Temple's inequality for the quantum dimer model on a graph of twelve sites and 24 bonds

The bonds ⟨ij⟩ are 1–2, 1–3, 1–4, 2–4, 2–5, 3–4, 3–6, 3–7, 4–5, 4–7, 4–8, 5–8, 5–9, 6–7, 6–10, 7–8, 7–10, 7–11, 8–9, 8–11, 8–12, 9–12, 10–11, 11–12. The states are the coverings of all sites by disjoint bonds. Each way of re-pairing two dimers has amplitude −t, and adds v to the energy of the covering that allows it. Enclose the lowest eigenvalue E₀ for
  (a) t = 1; v = −1
  (b) t = 1; v = 3
  (c) t = 1; v = 2

Bounds on energies and overlaps are rounded outwards (lower ones down, upper ones up). Percentages come from the rounded numbers as printed.

(a) No off-diagonal element is positive, so by Perron–Frobenius some ground state is nonnegative and has every symmetry. Up to the site permutations (1 10 9)(2 6 12)(3 11 5)(4 7 8) and (1 2)(3 5)(6 9)(7 8)(10 12), the amplitudes (with their weights) are ψ₁ on [1–2 3–4 5–8 6–7 9–12 10–11] (6), ψ₂ on [1–2 3–4 5–8 6–10 7–11 9–12] (2), ψ₃ on [1–2 3–4 5–9 6–7 8–12 10–11] (6), ψ₄ on [1–2 3–4 5–9 6–10 7–8 11–12] (6), ψ₅ on [1–2 3–6 4–7 5–9 8–12 10–11] (6), ψ₆ on [1–3 2–4 5–9 6–7 8–12 10–11] (2). The weight w counts the configurations that share an amplitude. H is symmetric for the squared norm Σ wψ², and ⟨H⟩ = Σ wψ(Hψ)/Σ wψ². On the amplitudes, H acts as
  (Hψ)₁ = −4ψ₁ − ψ₂ − 2ψ₃ − ψ₄
  (Hψ)₂ = −3ψ₁ − 3ψ₂
  (Hψ)₃ = −2ψ₁ − 4ψ₃ − ψ₅ − ψ₆
  (Hψ)₄ = −ψ₁ − 4ψ₄ − ψ₅
  (Hψ)₅ = −ψ₃ − ψ₄ − 2ψ₅
  (Hψ)₆ = −3ψ₃ − 3ψ₆

Delete row and column 1. What is left maps (1, 4, 2, 2, 5) to (−3, −23, −10, −10, −27), so none of its levels is below the smallest entry-by-entry ratio of the second vector to the first (Barta). By interlacing, the second level of these equations is at least β = −23/4. Then ⟨(H − E₀)(H − β)⟩ ≥ 0 gives E₀ ≥ ⟨H⟩ − σ²/(β − ⟨H⟩), for a state of variance σ² with ⟨H⟩ < β (Temple), while E₀ ≤ ⟨H⟩.

ψ = (4, 3, 4, 2, 1, 3) has Hψ = (−29, −21, −28, −13, −8, −21), and
  ⟨ψ|ψ⟩ = 96 + 18 + 96 + 24 + 6 + 18 = 258
  ⟨ψ|Hψ⟩ = −696 − 126 − 672 − 156 − 48 − 126 = −1824
  ⟨Hψ|Hψ⟩ = 5046 + 882 + 4704 + 1014 + 384 + 882 = 12912
So ⟨H⟩ = −1824/258 = −304/43 ≤ −7.0697 and σ² = 12912/258 − (1824/258)² ≈ 0.0649. In terms of the three sums, Temple's bound is (β⟨ψ|Hψ⟩ − ⟨Hψ|Hψ⟩)/(β⟨ψ|ψ⟩ − ⟨ψ|Hψ⟩), so E₀ ≥ [−(23/4)·(−1824) − 12912]/[−(23/4)·258 + 1824] = −1616/227 ≥ −7.1190.

ψ = (15, 11, 15, 6, 4, 11) has Hψ = (−107, −78, −105, −43, −29, −78), and
  ⟨ψ|ψ⟩ = 1350 + 242 + 1350 + 216 + 96 + 242 = 3496
  ⟨ψ|Hψ⟩ = −9630 − 1716 − 9450 − 1548 − 696 − 1716 = −24756
  ⟨Hψ|Hψ⟩ = 68694 + 12168 + 66150 + 11094 + 5046 + 12168 = 175320
So ⟨H⟩ = −24756/3496 = −6189/874 ≤ −7.0812 and σ² = 175320/3496 − (24756/3496)² ≈ 0.0048. Then E₀ ≥ [−(23/4)·(−24756) − 175320]/[−(23/4)·3496 + 24756] ≥ −7.0849. This state's squared overlap with the ground state is at least (β − ⟨H⟩)/(β − E₀) (Eckart), and so by the lower bound at least 0.997.

Hence −7.0849 ≤ E₀ ≤ −7.0812, a gap of 0.12% of the trial energy's depth below the best unsymmetrized configuration (at −4). Numerically (uncertified) E₀ ≈ −7.08250, so the lower bound has 65% of the slack.

(b) Now
  (Hψ)₁ = 12ψ₁ − ψ₂ − 2ψ₃ − ψ₄
  (Hψ)₂ = −3ψ₁ + 9ψ₂
  (Hψ)₃ = −2ψ₁ + 12ψ₃ − ψ₅ − ψ₆
  (Hψ)₄ = −ψ₁ + 8ψ₄ − ψ₅
  (Hψ)₅ = −ψ₃ − ψ₄ + 6ψ₅
  (Hψ)₆ = −3ψ₃ + 9ψ₆

Delete row and column 5. What is left maps (1, 2, 1, 1, 2) to (7, 15, 8, 7, 15), so β = 7.

ψ = (1, 0, 1, 2, 4, 1) has Hψ = (8, −3, 5, 11, 21, 6), and
  ⟨ψ|ψ⟩ = 6 + 6 + 24 + 96 + 2 = 134
  ⟨ψ|Hψ⟩ = 48 + 30 + 132 + 504 + 12 = 726
  ⟨Hψ|Hψ⟩ = 384 + 18 + 150 + 726 + 2646 + 72 = 3996
So ⟨H⟩ = 726/134 = 363/67 ≤ 5.4180 and σ² = 3996/134 − (726/134)² ≈ 0.4671. Then E₀ ≥ [7·726 − 3996]/[7·134 − 726] = 543/106 ≥ 5.1226.

ψ = (2, 2, 3, 6, 14, 2) has Hψ = (10, 12, 16, 32, 75, 9), and
  ⟨ψ|ψ⟩ = 24 + 8 + 54 + 216 + 1176 + 8 = 1486
  ⟨ψ|Hψ⟩ = 120 + 48 + 288 + 1152 + 6300 + 36 = 7944
  ⟨Hψ|Hψ⟩ = 600 + 288 + 1536 + 6144 + 33750 + 162 = 42480
So ⟨H⟩ = 7944/1486 = 3972/743 ≤ 5.3459 and σ² = 42480/1486 − (7944/1486)² ≈ 0.0082. Then E₀ ≥ [7·7944 − 42480]/[7·1486 − 7944] = 6564/1229 ≥ 5.3409. This state's squared overlap with the ground state is at least 0.996.

Hence 5.3409 ≤ E₀ ≤ 5.3459, a gap of 0.76% of the trial energy's depth below the best unsymmetrized configuration (at 6). Numerically E₀ ≈ 5.34381, so the lower bound has 58% of the slack.

(c) Now
  (Hψ)₁ = 8ψ₁ − ψ₂ − 2ψ₃ − ψ₄
  (Hψ)₂ = −3ψ₁ + 6ψ₂
  (Hψ)₃ = −2ψ₁ + 8ψ₃ − ψ₅ − ψ₆
  (Hψ)₄ = −ψ₁ + 5ψ₄ − ψ₅
  (Hψ)₅ = −ψ₃ − ψ₄ + 4ψ₅
  (Hψ)₆ = −3ψ₃ + 6ψ₆

Delete row and column 5. What is left maps (3, 4, 3, 3, 4) to (11, 15, 14, 12, 15), so β = 11/3.

ψ = (1, 1, 1, 2, 3, 1) has Hψ = (3, 3, 2, 6, 9, 3), and
  ⟨ψ|ψ⟩ = 6 + 2 + 6 + 24 + 54 + 2 = 94
  ⟨ψ|Hψ⟩ = 18 + 6 + 12 + 72 + 162 + 6 = 276
  ⟨Hψ|Hψ⟩ = 54 + 18 + 24 + 216 + 486 + 18 = 816
So ⟨H⟩ = 276/94 = 138/47 ≤ 2.9362 and σ² = 816/94 − (276/94)² ≈ 0.0598. Then E₀ ≥ [(11/3)·276 − 816]/[(11/3)·94 − 276] = 294/103 ≥ 2.8543.

ψ = (5, 5, 6, 9, 14, 6) has Hψ = (14, 15, 18, 26, 41, 18), and
  ⟨ψ|ψ⟩ = 150 + 50 + 216 + 486 + 1176 + 72 = 2150
  ⟨ψ|Hψ⟩ = 420 + 150 + 648 + 1404 + 3444 + 216 = 6282
  ⟨Hψ|Hψ⟩ = 1176 + 450 + 1944 + 4056 + 10086 + 648 = 18360
So ⟨H⟩ = 6282/2150 = 3141/1075 ≤ 2.9219 and σ² = 18360/2150 − (6282/2150)² ≈ 0.0023. Then E₀ ≥ [(11/3)·6282 − 18360]/[(11/3)·2150 − 6282] = 7011/2402 ≥ 2.9188. This state's squared overlap with the ground state is at least 0.995.

Hence 2.9188 ≤ E₀ ≤ 2.9219, a gap of 0.29% of the trial energy's depth below the best unsymmetrized configuration (at 4). Numerically E₀ ≈ 2.92126, so the lower bound has 79% of the slack.